Three proposed lower bounds for three attracting masses, 2, 2 and 5

In the 3D continuum (ħ = 1), three particles with masses 2, 2 and 5 have
H = p₁²/4 + p₂²/4 + p₃²/10 − 1/r₁₂ − 3/r₁₃ − 5/r₂₃.
E is the bottom of the spectrum at zero total momentum, with no exchange symmetry imposed.
Test these claims.
(a) Give the pairs 4/9, 7/9 and 7/9 of their own relative kinetic energy, which divides their ground states by those numbers: E ≥ −(1/2)/(4/9) − (45/7)/(7/9) − (125/7)/(7/9).
(b) E is concave in the inverse masses and couplings, so they may be replaced by their means, 0.4 and 3. Hall and Post's bound then gives E ≥ −(9/8)·3²/0.4.
(c) The local energy of exp(−r₁₂/2 − 15r₁₃/7 − 25r₂₃/7) is at least its value for a large triangle, where the 1/r terms vanish and no cosine exceeds 1: E ≥ (−1/2 − 45/7 − 125/7 − 15/7 − 25/7 − 300/49)/4.

Final and intermediate bounds are rounded outwards (lower ones down, upper ones up) unless marked otherwise, with their coefficients rounded in the safe direction. Gaps come from the printed bounds.

1. A trial state. Any state's mean energy bounds E from above. Put r₁₂ = x + y, r₁₃ = x + z, r₂₃ = y + z, with volume r₁₂r₁₃r₂₃ dx dy dz. For the weight exp(−αx − βy − γz), let Π = αβγ. In units of 1/Π³, the overlap (the integral of 1) is 2(α + β + γ)(αβ + αγ + βγ) − 4Π, and the integral of 1/r₁₂ is 2α²β² + (α + β + γ)Π. By parts, ψ = e^(−F) has ⟨p²⟩ = ⟨∇²F⟩/2. Take ψ = exp(−r₁₂/2 − 3r₁₃/2 − 5r₂₃/2).
ψ² has (α, β, γ) = (4, 6, 8), Π = 192 and overlap 2·18·104 − 4·192 = 2976. 1/r₁₂ gives 2·24² + 3456 = 4608, 1/r₁₃ gives 2·32² + 3456 = 5504 and 1/r₂₃ gives 2·48² + 3456 = 8064.
Then p₁² gives (1/2)·4608 + (3/2)·5504 = 10560, p₂² gives (1/2)·4608 + (5/2)·8064 = 22464 and p₃² gives (3/2)·5504 + (5/2)·8064 = 28416. The kinetic energy is (1/4)·10560 + (1/4)·22464 + 0.1·28416 = 11097.6 and the net attraction is 4608 + 3·5504 + 5·8064 = 61440.
Multiplying the exponents by λ gives ⟨H⟩ ≤ 3.7291λ² − 20.645λ. At λ ≈ 2.768, E ≤ −20.645²/(4·3.7291) ≤ −28.57.

2. A bound that holds. Each of these momenta is conjugate to its pair's separation, and is squared using p₁ + p₂ + p₃ = 0:
k₁₂ = 2p₁/3 − p₂/3, k₁₂² = 2p₁²/3 + p₂²/3 − 2p₃²/9
k₁₃ = 0.9p₁ − p₃/10, k₁₃² = 0.9p₁² − 0.09p₂² + p₃²/10
k₂₃ = 0.72p₂ − 0.28p₃, k₂₃² = −0.2016p₁² + 0.72p₂² + 0.28p₃²
The kinetic energy is at least 0.0995k₁₂² + 0.279k₁₃² + 0.336k₂₃², term by term:
p₁²: (2/3)·0.0995 + 0.9·0.279 − 0.2016·0.336 ≤ 1/4
p₂²: (1/3)·0.0995 − 0.09·0.279 + 0.72·0.336 ≤ 1/4
p₃²: −(2/9)·0.0995 + 0.1·0.279 + 0.28·0.336 ≤ 0.1
As ak² − g/r ≥ −g²/(4a), E ≥ −(1/0.0995 + 9/0.279 + 25/0.336)/4 ≥ −29.18.

3. The claims.
(a) comes to −32.35 (rounded down), and is sound. At zero total momentum the pairs' kinetic energies add up to the total with the weights (mᵢ + mⱼ)/9, which are 4/9, 7/9 and 7/9.
(b) comes to −25.32 (rounded down), and is false: the trial state lies at least 3.25 below it. Concavity runs the other way: the symmetric system is the mean of the six relabellings of this one, so its energy is at least E.
(c) comes to −9.16 (rounded down), and is false: the trial state lies at least 19.41 below it. Those exponents are half the cusp values, so −1/(2r₁₂) − 3/(2r₁₃) − 5/(2r₂₃) is left over and the local energy has no lower bound.

Result: −29.18 ≤ E ≤ −28.57. Relative to the trial state's total binding, 28.57, the gaps are 2.1% (shared kinetic energy) and 13.2% (claim (a)).